# A lower bound from separate bonds, with squares for the couplings between them: 4 electrons in 4 orbitals of the molecule C=C1OB1F

The molecule C₂H₂BFO (SMILES C=C1OB1F, with its heavy atoms numbered from the left). Bond lengths in Å: C2–O 1.45. We keep 4 electrons in 4 atom-centred combinations of RHF/6-31G orbitals, and freeze the other 32. They are 1 = sp(C2→O), 2 = sp(O→C2), 3 = p(O), 4 = p(B). Only the Coulomb integrals (pp|qq) and the larger exchange integrals (pq|pq) are kept, and the mean field of the others is included in h.

H = Σ h_pq E_pq + ½ Σ (pq|rs) (E_pq E_rs − δ_qr E_ps), where E_pq = a†_p↑ a_q↑ + a†_p↓ a_q↓. It is defined by these rounded integrals, in units of 5 millihartree, with h_pq = h_qp and (pq|rs) = (qp|rs) = (rs|pq). Any others are zero.
h11 = −347, h22 = −578, h33 = −491, h44 = −232, h12 = −95, h34 = −28
(11|11) = 150, (11|22) = 100, (11|33) = 81, (11|44) = 62, (22|22) = 194, (22|33) = 150, (22|44) = 69, (33|33) = 153, (33|44) = 64, (44|44) = 100
(23|23) = 14

Proved bounds are rounded outwards, the gaps between them come from the printed numbers, and a number after “at most” is rounded up. Means, estimates and other approximate numbers below are rounded one at a time, so a list of them can miss its exact total in the last digit, and one that shows as zero may just be small. The bounds and gains that are used to compare choices come from unrounded coefficients, so a proof with rounded ones can differ from them. Choices that are combined are tuned again together, so their gains do not simply add.

The aim is to bound the lowest energy E of 4 electrons from below, while solving nothing larger than two orbitals. Write E12 for E_pq with p = 1 and q = 2, n1 = E11, T12 = E12 + E21, d1 = n1 (n1 − 1)/2 for double occupation, and |X|² = X†X.

An exchange integral K = (pq|pq) contributes −½ K n_p n_q − 2K S_p·S_q + K P_pq to H, where S_p is the spin in orbital p and P_pq = (E_pq² + E_qp²)/2 moves a pair. Between fragments, count its first term as part of the Coulomb repulsion.

## Choosing the fragments

Keep together pairs of orbitals that form bonds in the Hartree–Fock state, and give each fragment the number of electrons that it has there, rounded:
A: orbitals 1 and 2, joined by h12 = −95, with two electrons
B: orbitals 3 and 4, joined by h34 = −28, with two electrons
Solving each bond in the mean field of the rest gives occupations near m = (0.7, 1.3, 1.8, 0.2). The potential that these put on each orbital from the other fragments is (158.2, 271.2, 242.6, 133.1). Measure each fragment's excess of electrons Q, and each bond's dipole D, from them:
QA = n1 + n2 − 2, QB = n3 + n4 − 2
DA = (n1 − n2)/2 + 0.3, DB = (n3 − n4)/2 − 0.8

Then, with the mean field's double counting as the constant,
H = −463.3 + HA + HB + W − 28 S2·S3 + 14 P23
HA = −188.8 n1 − 306.8 n2 + 150 d1 + 194 d2 + 100 n1 n2 − 95 T12
HB = −248.4 n3 − 98.9 n4 + 153 d3 + 100 d4 + 64 n3 n4 − 28 T34
W = 88.75 QA QB + 46.5 QA DB − 34.5 QB DA − 55 DA DB

## A trial state

Each bond's lowest singlet comes from a 3 × 3 matrix. With the electrons created in the order of their orbitals, up before down, the fragments' states are close to
φA = 22|20⟩ + 39|↑↓⟩ − 39|↓↑⟩ + 50|02⟩, with ⟨HA⟩ ≈ −569.14 and ⟨DA²⟩ ≈ 0.38
φB = 50|20⟩ + 19|↑↓⟩ − 19|↓↑⟩ + 4|02⟩, with ⟨HB⟩ ≈ −364.58 and ⟨DB²⟩ ≈ 0.19
From the unrounded means, their product Φ has an energy of about −1397.08. Mixing in a little of what the couplings do to it, in amounts that are tuned numerically with the whole of H, gives
ψ = (1 + 0.14 DA DB) Φ
and summing exactly over its determinants shows that E ≤ −1397.72.

## A first bound

Each P_pq − 2 S_p·S_q is at least −1, as its two parts act on different occupations, so the exchange contributes at least −14. W has only cross terms, and since 2xy ≥ −x² − y², it becomes a sum of squares once enough of each Q² and D² is added. What is added is subtracted from that fragment's Hamiltonian. The amounts are tuned numerically. A Q² costs nothing so long as the fragment still prefers its own number of electrons, but a D² costs its mean value, so the tuning keeps those small.

Completing squares exactly, with the last Q eliminated, confirms that
W + 107.5 QA² + 61 QB² + 33.7 DA² + 42.3 DB² ≥ 0.
Subtract from each fragment's Hamiltonian all the terms that were added for it to complete squares, and also μQ, with μ = −50, which changes nothing as the Q add up to zero. Its lowest levels with each number of electrons, rounded down, are then these.

| fragment | 0 | 1 | 2 | 3 | 4 |
| --- | --- | --- | --- | --- | --- |
| A | −533.04 | −523.61 | −582.51 | −539.10 | −580.24 |
| B | −371.08 | −371.88 | −374.90 | −346.59 | −356.68 |

Adding the lowest of each gives E ≥ −463.3 − 14 − 582.51 − 374.9 = −1434.71.

The lower bound is at most 36.99 below the upper bound. Evaluating each nonnegative part in ψ shows where that slack lies.

| part | slack |
| --- | --- |
| the bound on the exchange | 14.00 |
| the quadratic form | 19.89 |
| fragment A, above its lowest level | 0.75 |
| fragment B, above its lowest level | 2.35 |

## What to improve

The couplings lower the energy from Φ to ψ by only about 0.64, as they act at second order, while this bound pays for them at first order. The cure is to use squares whose large part gives zero on Φ.

With the best coefficients, better squares would gain this much (computed, not proved).

| better squares for | gain |
| --- | --- |
| the exchange | 10.50 |
| the dipoles | 19.95 |

Treat the exchange and the dipoles. Together they could gain about 32.23.

Besides rounding, two things can make a proof fall short: its tuning leaves safety margins, and it doesn't split a coupling between two fragments if either unrounded part would be under a fifth of it.

## Squares for the exchange

The spin S_p of one orbital in a bond turns the bond's singlet into its triplet. So does the anti-Hermitian spin current S_pq − S_qp, where S_pq = ½ a_p† σ a_q with σ the Pauli matrices. A combination Y of the two annihilates the singlet if, apart from its sign, the current's coefficient is the covalent amplitude divided by the sum of the ionic ones. Rounding that gives
Y2 = S2 + 0.54(S12 − S21)

For a spin S_r in another fragment, summing over components, |α Y_p + ½ τ S_r|²/α = τ S_p·S_r + α |Y_p|² + (τ²/4α) S_r², and α can grow until an excited level of p's fragment comes down to its ground state. With tuned values, and rounding up,
−28 S2·S3 + 103|Y2|² + 1.91 S3² ≥ 0

Removing a pair from orbital p, with b_p = a_p↓ a_p↑, either starts from Q > 0 in its fragment or ends at Q < −1. With brackets for the projectors on these, and e_p = 1 − n_p + d_p for an empty orbital, the squares |α b_p [Q > 0] + τ b_q|²/α + |α′ b_p† [Q < −1] + τ b_q†|²/α′ give, after rounding up,
8 P23 + 84 d2 [QA > 0] + 0.77 d3 + 98 e2 [QA < −1] + 0.66 e3 ≥ 0
6 P23 + 50 d3 [QB > 0] + 0.72 d2 + 25 e3 [QB < −1] + 1.44 e2 ≥ 0

## Squares for the dispersion

Give half of each product of two dipoles to each of its bonds. The terms of W with a dipole are then Σ D V, where the fields are
VA = −34.5 QB − 27.5 DB
VB = 46.5 QA − 27.5 DA
D doesn't vanish on a bond's state φ, but the anti-Hermitian current E_pq − E_qp excites φ in nearly the same way. So R = D + y (E_pq − E_qp) nearly annihilates it, when y minimizes the length of Rφ:
RA = DA − 0.41(E12 − E21), with ⟨|RA|²⟩ ≈ 0.003 in φA
RB = DB − 0.29(E34 − E43), with ⟨|RB|²⟩ ≈ 0.007 in φB
The current drops out of the cross term of the square w |R + V/2w|² = w |R|² + D V + V²/4w, because it commutes with V. That replaces D V by −V²/4w, a polarization energy, and subtracts w |R|² from the bond's Hamiltonian. So w can grow until that brings one of the bond's other levels down to φ. Tuning all the coefficients together gives w = 84.3 for A and w = 53.5 for B. What is left of W is its terms with two Q, which we call W′.

## The improved bound

Completing squares exactly, with the last Q eliminated, confirms that
W′ − VA²/337.2 − VB²/214 + 86.1 QA² + 46.3 QB² + 5.2 DA² + 3.3 DB² ≥ 0.
Subtract from each fragment's Hamiltonian all the terms that were added for it to complete squares, and also μQ, with μ = −58, which changes nothing as the Q add up to zero. Its lowest levels with each number of electrons, rounded down, are then these.

| fragment | 0 | 1 | 2 | 3 | 4 |
| --- | --- | --- | --- | --- | --- |
| A | −567.90 | −570.89 | −572.00 | −570.93 | −568.38 |
| B | −363.22 | −366.27 | −367.06 | −366.09 | −341.93 |

Adding the lowest of each gives E ≥ −463.3 − 572 − 367.06 = −1402.36.

The lower bound is at most 4.64 below the upper bound. Evaluating each nonnegative part in ψ shows where that slack lies.

| part | slack |
| --- | --- |
| the squares for S2·S3 | 0.34 |
| the squares for P23 | 1.01 |
| the square with RA | 0.34 |
| the square with RB | 1.24 |
| the quadratic form | 0.84 |
| fragment A, above its lowest level | 0.26 |
| fragment B, above its lowest level | 0.59 |
| rounding of the total and of the rows above | 0.02 |

## Result

So −1402.36 ≤ E ≤ −1397.72 is proved for this Hamiltonian. The window is 4.64 wide (about 23 millihartree). Diagonalizing in floating point gives E ≈ −1397.86, which isn't part of the proof.

# The same method for one C–C π bond and one Si–C σ bond of vinylsilane

Vinylsilane (C₂H₆Si, SMILES C=C[SiH3], with its heavy atoms numbered from the left). Bond lengths in Å: C1–C2 1.32; C2–Si 1.88. We keep 4 electrons in 4 atom-centred combinations of RHF/6-31G* orbitals, and freeze the other 28. They are 1 = sp(C2→Si), 2 = sp(Si→C2), 3 = p(C1), 4 = p(C2). Only the Coulomb integrals (pp|qq) and the larger exchange integrals (pq|pq) are kept, and the mean field of the others is included in h.

H = Σ h_pq E_pq + ½ Σ (pq|rs) (E_pq E_rs − δ_qr E_ps), where E_pq = a†_p↑ a_q↑ + a†_p↓ a_q↓. It is defined by these rounded integrals, in units of 5 millihartree, with h_pq = h_qp and (pq|rs) = (qp|rs) = (rs|pq). Any others are zero.
h11 = −374, h22 = −229, h33 = −244, h44 = −325, h12 = −59, h34 = −31
(11|11) = 151, (11|22) = 78, (11|33) = 60, (11|44) = 115, (22|22) = 90, (22|33) = 41, (22|44) = 62, (33|33) = 119, (33|44) = 67, (44|44) = 121
(14|14) = 12

The aim is to bound the lowest energy E of 4 electrons from below, while solving nothing larger than two orbitals.

## Choosing the fragments

Keep together pairs of orbitals that form bonds in the Hartree–Fock state, and give each fragment the number of electrons that it has there, rounded:
A: orbitals 1 and 2, joined by h12 = −59, with two electrons
B: orbitals 3 and 4, joined by h34 = −31, with two electrons
Solving each bond in the mean field of the rest gives occupations near m = (1.3, 0.7, 1, 1). The potential that these put on each orbital from the other fragments is (169, 103, 106.7, 185.1). Measure each fragment's excess of electrons Q, and each bond's dipole D, from them:
QA = n1 + n2 − 2, QB = n3 + n4 − 2
DA = (n1 − n2)/2 − 0.3, DB = (n3 − n4)/2

Then, with the mean field's double counting as the constant,
H = −291.8 + HA + HB + W − 24 S1·S4 + 12 P14
HA = −205 n1 − 126 n2 + 151 d1 + 90 d2 + 78 n1 n2 − 59 T12
HB = −137.3 n3 − 139.9 n4 + 119 d3 + 121 d4 + 67 n3 n4 − 31 T34
W = 68 QA QB − 35 QA DB + 33 QB DA − 28 DA DB

## A trial state

Each bond's lowest singlet comes from a 3 × 3 matrix. With the electrons created in the order of their orbitals, up before down, the fragments' states are close to
φA = 50|20⟩ + 42|↑↓⟩ − 42|↓↑⟩ + 25|02⟩, with ⟨HA⟩ ≈ −358.44 and ⟨DA²⟩ ≈ 0.39
φB = 32|20⟩ + 50|↑↓⟩ − 50|↓↑⟩ + 34|02⟩, with ⟨HB⟩ ≈ −251.13 and ⟨DB²⟩ ≈ 0.30
From the unrounded means, their product Φ has an energy of about −901.38. Mixing in a little of what the couplings do to it, in amounts that are tuned numerically with the whole of H, gives
ψ = (1 + 0.1 DA DB) Φ
and summing exactly over its determinants shows that E ≤ −901.76.

## A first bound

Each P_pq − 2 S_p·S_q is at least −1, as its two parts act on different occupations, so the exchange contributes at least −12.

Completing squares exactly, with the last Q eliminated, confirms that
W + 72.9 QA² + 54.7 QB² + 22.4 DA² + 25.2 DB² ≥ 0.
Subtract from each fragment's Hamiltonian all the terms that were added for it to complete squares, and also μQ, with μ = −19, which changes nothing as the Q add up to zero. Its lowest levels with each number of electrons, rounded down, are then these.

| fragment | 0 | 1 | 2 | 3 | 4 |
| --- | --- | --- | --- | --- | --- |
| A | −331.62 | −332.52 | −367.72 | −340.57 | −364.62 |
| B | −256.80 | −249.63 | −259.86 | −234.81 | −227.20 |

Adding the lowest of each gives E ≥ −291.8 − 12 − 367.72 − 259.86 = −931.38.

The lower bound is at most 29.62 below the upper bound.

| part | slack |
| --- | --- |
| the bound on the exchange | 12.00 |
| the quadratic form | 15.77 |
| fragment A, above its lowest level | 0.67 |
| fragment B, above its lowest level | 1.17 |
| rounding of the total and of the rows above | 0.01 |

## What to improve

The couplings lower the energy from Φ to ψ by only about 0.38, as they act at second order, while this bound pays for them at first order.

With the best coefficients, better squares would gain this much (computed, not proved).

| better squares for | gain |
| --- | --- |
| the exchange | 8.50 |
| the dipoles | 16.78 |

Treat the exchange and the dipoles. Together they could gain about 27.21.

## Squares for the exchange

The spin S_p of one orbital in a bond turns the bond's singlet into its triplet. So does the anti-Hermitian spin current S_pq − S_qp, where S_pq = ½ a_p† σ a_q with σ the Pauli matrices. A combination Y of the two annihilates the singlet if, apart from its sign, the current's coefficient is the covalent amplitude divided by the sum of the ionic ones. Rounding that gives
Y1 = S1 − 0.56(S12 − S21)
Y4 = S4 + 0.76(S34 − S43)

With tuned values, and rounding up,
−19 S1·S4 + 68|Y1|² + 1.33 S4² ≥ 0
−5 S1·S4 + 16|Y4|² + 0.4 S1² ≥ 0

Removing a pair from orbital p, with b_p = a_p↓ a_p↑, either starts from Q > 0 in its fragment or ends at Q < −1. With brackets for the projectors on these, and e_p = 1 − n_p + d_p for an empty orbital, the squares |α b_p [Q > 0] + τ b_q|²/α + |α′ b_p† [Q < −1] + τ b_q†|²/α′ give
9 P14 + 65 d1 [QA > 0] + 1.25 d4 + 101 e1 [QA < −1] + 0.81 e4 ≥ 0
3 P14 + 36 d4 [QB > 0] + 0.25 d1 + 14 e4 [QB < −1] + 0.65 e1 ≥ 0

## Squares for the dispersion

The terms of W with a dipole are then Σ D V, where the fields are
VA = 33 QB − 14 DB
VB = −35 QA − 14 DA
D doesn't vanish on a bond's state φ, but the anti-Hermitian current E_pq − E_qp excites φ in nearly the same way. So R = D + y (E_pq − E_qp) nearly annihilates it, when y minimizes the length of Rφ:
RA = DA − 0.41(E12 − E21), with ⟨|RA|²⟩ ≈ 0.002 in φA
RB = DB − 0.33(E34 − E43), with ⟨|RB|²⟩ ≈ 0.000 in φB
Tuning all the coefficients together gives w = 56.9 for A and w = 54.4 for B.

## The improved bound

Completing squares exactly, with the last Q eliminated, confirms that
W′ − VA²/227.6 − VB²/217.6 + 50.6 QA² + 46.9 QB² + 1.5 DA² + 1.4 DB² ≥ 0.
Subtract from each fragment's Hamiltonian all the terms that were added for it to complete squares, and also μQ, with μ = −23, which changes nothing as the Q add up to zero. Its lowest levels with each number of electrons, rounded down, are then these.

| fragment | 0 | 1 | 2 | 3 | 4 |
| --- | --- | --- | --- | --- | --- |
| A | −355.31 | −358.33 | −359.57 | −358.57 | −335.91 |
| B | −248.41 | −250.59 | −252.67 | −250.67 | −225.25 |

Adding the lowest of each gives E ≥ −291.8 − 359.57 − 252.67 = −904.04.

The lower bound is at most 2.28 below the upper bound.

| part | slack |
| --- | --- |
| the squares for S1·S4 | 0.86 |
| the squares for P14 | 0.47 |
| the square with RA | 0.17 |
| the square with RB | 0.13 |
| the quadratic form | 0.40 |
| fragment A, above its lowest level | 0.14 |
| fragment B, above its lowest level | 0.10 |
| rounding of the total and of the rows above | 0.01 |

## Result

So −904.04 ≤ E ≤ −901.76 is proved for this Hamiltonian. The window is 2.28 wide (about 11 millihartree). Diagonalizing in floating point gives E ≈ −902.08, which isn't part of the proof.

# The same method for one C–C π bond and one Si–C σ bond of vinylsilane with its C2–Si bond stretched to 2.20 Å

Vinylsilane (C₂H₆Si, SMILES C=C[SiH3], with its heavy atoms numbered from the left), with its C2–Si bond stretched from 1.88 to 2.20 Å. Bond lengths in Å: C1–C2 1.32. We keep 4 electrons in 4 atom-centred combinations of RHF/6-31G* orbitals, and freeze the other 28. They are 1 = sp(C2→Si), 2 = sp(Si→C2), 3 = p(C1), 4 = p(C2). Only the Coulomb integrals (pp|qq) and the larger exchange integrals (pq|pq) are kept, and the mean field of the others is included in h.

H = Σ h_pq E_pq + ½ Σ (pq|rs) (E_pq E_rs − δ_qr E_ps), where E_pq = a†_p↑ a_q↑ + a†_p↓ a_q↓. It is defined by these rounded integrals, in units of 5 millihartree, with h_pq = h_qp and (pq|rs) = (qp|rs) = (rs|pq). Any others are zero.
h11 = −351, h22 = −221, h33 = −240, h44 = −311, h12 = −43, h34 = −31
(11|11) = 143, (11|22) = 70, (11|33) = 60, (11|44) = 113, (22|22) = 89, (22|33) = 38, (22|44) = 56, (33|33) = 120, (33|44) = 67, (44|44) = 121
(14|14) = 11

The aim is to bound the lowest energy E of 4 electrons from below, while solving nothing larger than two orbitals.

## Choosing the fragments

Keep together pairs of orbitals that form bonds in the Hartree–Fock state, and give each fragment the number of electrons that it has there, rounded:
A: orbitals 1 and 2, joined by h12 = −43, with two electrons
B: orbitals 3 and 4, joined by h34 = −31, with two electrons
Solving each bond in the mean field of the rest gives occupations near m = (1.2, 0.8, 1, 1). The potential that these put on each orbital from the other fragments is (167.5, 94, 102.4, 173.8). Measure each fragment's excess of electrons Q, and each bond's dipole D, from them:
QA = n1 + n2 − 2, QB = n3 + n4 − 2
DA = (n1 − n2)/2 − 0.2, DB = (n3 − n4)/2

Then, with the mean field's double counting as the constant,
H = −276.2 + HA + HB + W − 22 S1·S4 + 11 P14
HA = −183.5 n1 − 127 n2 + 143 d1 + 89 d2 + 70 n1 n2 − 43 T12
HB = −137.6 n3 − 137.2 n4 + 120 d3 + 121 d4 + 67 n3 n4 − 31 T34
W = 65.375 QA QB − 32.75 QA DB + 36.75 QB DA − 29.5 DA DB

## A trial state

Each bond's lowest singlet comes from a 3 × 3 matrix. With the electrons created in the order of their orbitals, up before down, the fragments' states are close to
φA = 50|20⟩ + 50|↑↓⟩ − 50|↓↑⟩ + 29|02⟩, with ⟨HA⟩ ≈ −309.40 and ⟨DA²⟩ ≈ 0.36
φB = 33|20⟩ + 50|↑↓⟩ − 50|↓↑⟩ + 33|02⟩, with ⟨HB⟩ ≈ −248.57 and ⟨DB²⟩ ≈ 0.30
From the unrounded means, their product Φ has an energy of about −834.17. Mixing in a little of what the couplings do to it, in amounts that are tuned numerically with the whole of H, gives
ψ = (1 + 0.12 DA DB) Φ
and summing exactly over its determinants shows that E ≤ −834.62.

## A first bound

Each P_pq − 2 S_p·S_q is at least −1, as its two parts act on different occupations, so the exchange contributes at least −11.

Completing squares exactly, with the last Q eliminated, confirms that
W + 60.9 QA² + 54.6 QB² + 26.6 DA² + 27.2 DB² ≥ 0.
Subtract from each fragment's Hamiltonian all the terms that were added for it to complete squares, and also μQ, with μ = −18, which changes nothing as the Q add up to zero. Its lowest levels with each number of electrons, rounded down, are then these.

| fragment | 0 | 1 | 2 | 3 | 4 |
| --- | --- | --- | --- | --- | --- |
| A | −280.67 | −290.60 | −320.05 | −303.56 | −317.67 |
| B | −254.40 | −247.81 | −258.04 | −232.11 | −223.00 |

Adding the lowest of each gives E ≥ −276.2 − 11 − 320.05 − 258.04 = −865.29.

The lower bound is at most 30.67 below the upper bound.

| part | slack |
| --- | --- |
| the bound on the exchange | 11.00 |
| the quadratic form | 17.13 |
| fragment A, above its lowest level | 1.20 |
| fragment B, above its lowest level | 1.33 |
| rounding of the total and of the rows above | 0.01 |

## What to improve

The couplings lower the energy from Φ to ψ by only about 0.45, as they act at second order, while this bound pays for them at first order.

With the best coefficients, better squares would gain this much (computed, not proved).

| better squares for | gain |
| --- | --- |
| the exchange | 6.64 |
| the dipoles | 18.80 |

Treat the exchange and the dipoles. Together they could gain about 28.02.

## Squares for the exchange

The spin S_p of one orbital in a bond turns the bond's singlet into its triplet. So does the anti-Hermitian spin current S_pq − S_qp, where S_pq = ½ a_p† σ a_q with σ the Pauli matrices. A combination Y of the two annihilates the singlet if, apart from its sign, the current's coefficient is the covalent amplitude divided by the sum of the ionic ones. Rounding that gives
Y1 = S1 − 0.63(S12 − S21)
Y4 = S4 + 0.76(S34 − S43)

With tuned values, and rounding up,
−15 S1·S4 + 36|Y1|² + 1.57 S4² ≥ 0
−7 S1·S4 + 15|Y4|² + 0.82 S1² ≥ 0

Removing a pair from orbital p, with b_p = a_p↓ a_p↑, either starts from Q > 0 in its fragment or ends at Q < −1. With brackets for the projectors on these, and e_p = 1 − n_p + d_p for an empty orbital, the squares |α b_p [Q > 0] + τ b_q|²/α + |α′ b_p† [Q < −1] + τ b_q†|²/α′ give
8 P14 + 49 d1 [QA > 0] + 1.31 d4 + 80 e1 [QA < −1] + 0.8 e4 ≥ 0
3 P14 + 39 d4 [QB > 0] + 0.24 d1 + 14 e4 [QB < −1] + 0.65 e1 ≥ 0

## Squares for the dispersion

The terms of W with a dipole are then Σ D V, where the fields are
VA = 36.75 QB − 14.75 DB
VB = −32.75 QA − 14.75 DA
D doesn't vanish on a bond's state φ, but the anti-Hermitian current E_pq − E_qp excites φ in nearly the same way. So R = D + y (E_pq − E_qp) nearly annihilates it, when y minimizes the length of Rφ:
RA = DA − 0.38(E12 − E21), with ⟨|RA|²⟩ ≈ 0.003 in φA
RB = DB − 0.33(E34 − E43), with ⟨|RB|²⟩ ≈ 0.000 in φB
Tuning all the coefficients together gives w = 63.1 for A and w = 60 for B.

## The improved bound

Completing squares exactly, with the last Q eliminated, confirms that
W′ − VA²/252.4 − VB²/240 + 44.1 QA² + 46.1 QB² + 1.5 DA² + 1.5 DB² ≥ 0.
Subtract from each fragment's Hamiltonian all the terms that were added for it to complete squares, and also μQ, with μ = −24, which changes nothing as the Q add up to zero. Its lowest levels with each number of electrons, rounded down, are then these.

| fragment | 0 | 1 | 2 | 3 | 4 |
| --- | --- | --- | --- | --- | --- |
| A | −307.64 | −304.93 | −310.64 | −309.03 | −289.23 |
| B | −247.20 | −248.73 | −250.21 | −248.08 | −217.31 |

Adding the lowest of each gives E ≥ −276.2 − 310.64 − 250.21 = −837.05.

The lower bound is at most 2.43 below the upper bound.

| part | slack |
| --- | --- |
| the squares for S1·S4 | 1.19 |
| the squares for P14 | 0.46 |
| the square with RA | 0.20 |
| the square with RB | 0.08 |
| the quadratic form | 0.41 |
| fragment A, above its lowest level | 0.04 |
| fragment B, above its lowest level | 0.05 |

## Result

So −837.05 ≤ E ≤ −834.62 is proved for this Hamiltonian. The window is 2.43 wide (about 12 millihartree). Diagonalizing in floating point gives E ≈ −835.01, which isn't part of the proof.

# The same method for one C–C π bond and one Si–C σ bond of vinylsilane with its C2–Si bond stretched to 3.25 Å

Vinylsilane (C₂H₆Si, SMILES C=C[SiH3], with its heavy atoms numbered from the left), with its C2–Si bond stretched from 1.88 to 3.25 Å. Bond lengths in Å: C1–C2 1.32. We keep 4 electrons in 4 atom-centred combinations of RHF/6-31G* orbitals, and freeze the other 28. They are 1 = sp(C2→Si), 2 = sp(Si→C2), 3 = p(C1), 4 = p(C2). Only the Coulomb integrals (pp|qq) and the larger exchange integrals (pq|pq) are kept, and the mean field of the others is included in h.

H = Σ h_pq E_pq + ½ Σ (pq|rs) (E_pq E_rs − δ_qr E_ps), where E_pq = a†_p↑ a_q↑ + a†_p↓ a_q↓. It is defined by these rounded integrals, in units of 5 millihartree, with h_pq = h_qp and (pq|rs) = (qp|rs) = (rs|pq). Any others are zero.
h11 = −305, h22 = −181, h33 = −233, h44 = −286, h12 = −16, h34 = −30
(11|11) = 124, (11|22) = 48, (11|33) = 59, (11|44) = 106, (22|22) = 78, (22|33) = 31, (22|44) = 40, (33|33) = 121, (33|44) = 67, (44|44) = 122
(14|14) = 9

The aim is to bound the lowest energy E of 4 electrons from below, while solving nothing larger than two orbitals.

## Choosing the fragments

Keep together pairs of orbitals that form bonds in the Hartree–Fock state, and give each fragment the number of electrons that it has there, rounded:
A: orbitals 1 and 2, joined by h12 = −16, with two electrons
B: orbitals 3 and 4, joined by h34 = −30, with two electrons
Solving each bond in the mean field of the rest gives occupations near m = (1.1, 0.9, 1, 1). The potential that these put on each orbital from the other fragments is (160.5, 71, 92.8, 147.65). Measure each fragment's excess of electrons Q, and each bond's dipole D, from them:
QA = n1 + n2 − 2, QB = n3 + n4 − 2
DA = (n1 − n2)/2 − 0.1, DB = (n3 − n4)/2

Then, with the mean field's double counting as the constant,
H = −240.45 + HA + HB + W − 18 S1·S4 + 9 P14
HA = −144.5 n1 − 110 n2 + 124 d1 + 78 d2 + 48 n1 n2 − 16 T12
HB = −140.2 n3 − 138.35 n4 + 121 d3 + 122 d4 + 67 n3 n4 − 30 T34
W = 57.875 QA QB − 25.75 QA DB + 44.75 QB DA − 33.5 DA DB

## A trial state

Each bond's lowest singlet comes from a 3 × 3 matrix. With the electrons created in the order of their orbitals, up before down, the fragments' states are close to
φA = 28|20⟩ + 50|↑↓⟩ − 50|↓↑⟩ + 20|02⟩, with ⟨HA⟩ ≈ −221.90 and ⟨DA²⟩ ≈ 0.19
φB = 33|20⟩ + 50|↑↓⟩ − 50|↓↑⟩ + 32|02⟩, with ⟨HB⟩ ≈ −250.21 and ⟨DB²⟩ ≈ 0.30
From the unrounded means, their product Φ has an energy of about −712.55. Mixing in a little of what the couplings do to it, in amounts that are tuned numerically with the whole of H, gives
ψ = (1 + 0.14 DA DB) Φ
and summing exactly over its determinants shows that E ≤ −712.90.

## A first bound

Each P_pq − 2 S_p·S_q is at least −1, as its two parts act on different occupations, so the exchange contributes at least −9.

Completing squares exactly, with the last Q eliminated, confirms that
W + 40.3 QA² + 52.7 QB² + 39.4 DA² + 29.7 DB² ≥ 0.
Subtract from each fragment's Hamiltonian all the terms that were added for it to complete squares, and also μQ, with μ = −23, which changes nothing as the Q add up to zero. Its lowest levels with each number of electrons, rounded down, are then these.

| fragment | 0 | 1 | 2 | 3 | 4 |
| --- | --- | --- | --- | --- | --- |
| A | −207.60 | −221.61 | −232.94 | −231.00 | −230.60 |
| B | −256.80 | −252.42 | −260.45 | −229.49 | −210.90 |

Adding the lowest of each gives E ≥ −240.45 − 9 − 232.94 − 260.45 = −742.84.

The lower bound is at most 29.94 below the upper bound.

| part | slack |
| --- | --- |
| the bound on the exchange | 9.00 |
| the quadratic form | 15.81 |
| fragment A, above its lowest level | 3.62 |
| fragment B, above its lowest level | 1.50 |
| rounding of the total and of the rows above | 0.01 |

## What to improve

The couplings lower the energy from Φ to ψ by only about 0.35, as they act at second order, while this bound pays for them at first order.

With the best coefficients, better squares would gain this much (computed, not proved).

| better squares for | gain |
| --- | --- |
| the exchange | 3.90 |
| the dipoles | 19.17 |

Treat the exchange and the dipoles. Together they could gain about 24.62.

## Squares for the exchange

The spin S_p of one orbital in a bond turns the bond's singlet into its triplet. So does the anti-Hermitian spin current S_pq − S_qp, where S_pq = ½ a_p† σ a_q with σ the Pauli matrices. A combination Y of the two annihilates the singlet if, apart from its sign, the current's coefficient is the covalent amplitude divided by the sum of the ionic ones. Rounding that gives
Y4 = S4 + 0.77(S34 − S43)

With tuned values, and rounding up,
−18 S1·S4 + 19.1|Y4|² + 4.25 S1² ≥ 0

Removing a pair from orbital p, with b_p = a_p↓ a_p↑, either starts from Q > 0 in its fragment or ends at Q < −1. With brackets for the projectors on these, and e_p = 1 − n_p + d_p for an empty orbital, the squares |α b_p [Q > 0] + τ b_q|²/α + |α′ b_p† [Q < −1] + τ b_q†|²/α′ give
9 P14 + 49 d4 [QB > 0] + 1.66 d1 + 21.4 e4 [QB < −1] + 3.79 e1 ≥ 0

## Squares for the dispersion

The terms of W with a dipole are then Σ D V, where the fields are
VA = 44.75 QB − 16.75 DB
VB = −25.75 QA − 16.75 DA
D doesn't vanish on a bond's state φ, but the anti-Hermitian current E_pq − E_qp excites φ in nearly the same way. So R = D + y (E_pq − E_qp) nearly annihilates it, when y minimizes the length of Rφ:
RA = DA − 0.24(E12 − E21), with ⟨|RA|²⟩ ≈ 0.004 in φA
RB = DB − 0.32(E34 − E43), with ⟨|RB|²⟩ ≈ 0.000 in φB
Tuning all the coefficients together gives w = 50 for A and w = 46 for B.

## The improved bound

Completing squares exactly, with the last Q eliminated, confirms that
W′ − VA²/200 − VB²/184 + 36.7 QA² + 42.6 QB² + 3.7 DA² + 4.2 DB² ≥ 0.
Subtract from each fragment's Hamiltonian all the terms that were added for it to complete squares, and also μQ, with μ = −28, which changes nothing as the Q add up to zero. Its lowest levels with each number of electrons, rounded down, are then these.

| fragment | 0 | 1 | 2 | 3 | 4 |
| --- | --- | --- | --- | --- | --- |
| A | −207.13 | −224.54 | −225.90 | −225.26 | −208.00 |
| B | −247.80 | −250.34 | −251.74 | −250.82 | −209.50 |

Adding the lowest of each gives E ≥ −240.45 − 225.9 − 251.74 = −718.09.

The lower bound is at most 5.19 below the upper bound.

| part | slack |
| --- | --- |
| the squares for S1·S4 | 2.57 |
| the squares for P14 | 0.46 |
| the square with RA | 0.42 |
| the square with RB | 0.11 |
| the quadratic form | 1.25 |
| fragment A, above its lowest level | 0.07 |
| fragment B, above its lowest level | 0.31 |

## Result

So −718.09 ≤ E ≤ −712.90 is proved for this Hamiltonian. The window is 5.19 wide (about 26 millihartree). Diagonalizing in floating point gives E ≈ −713.52, which isn't part of the proof.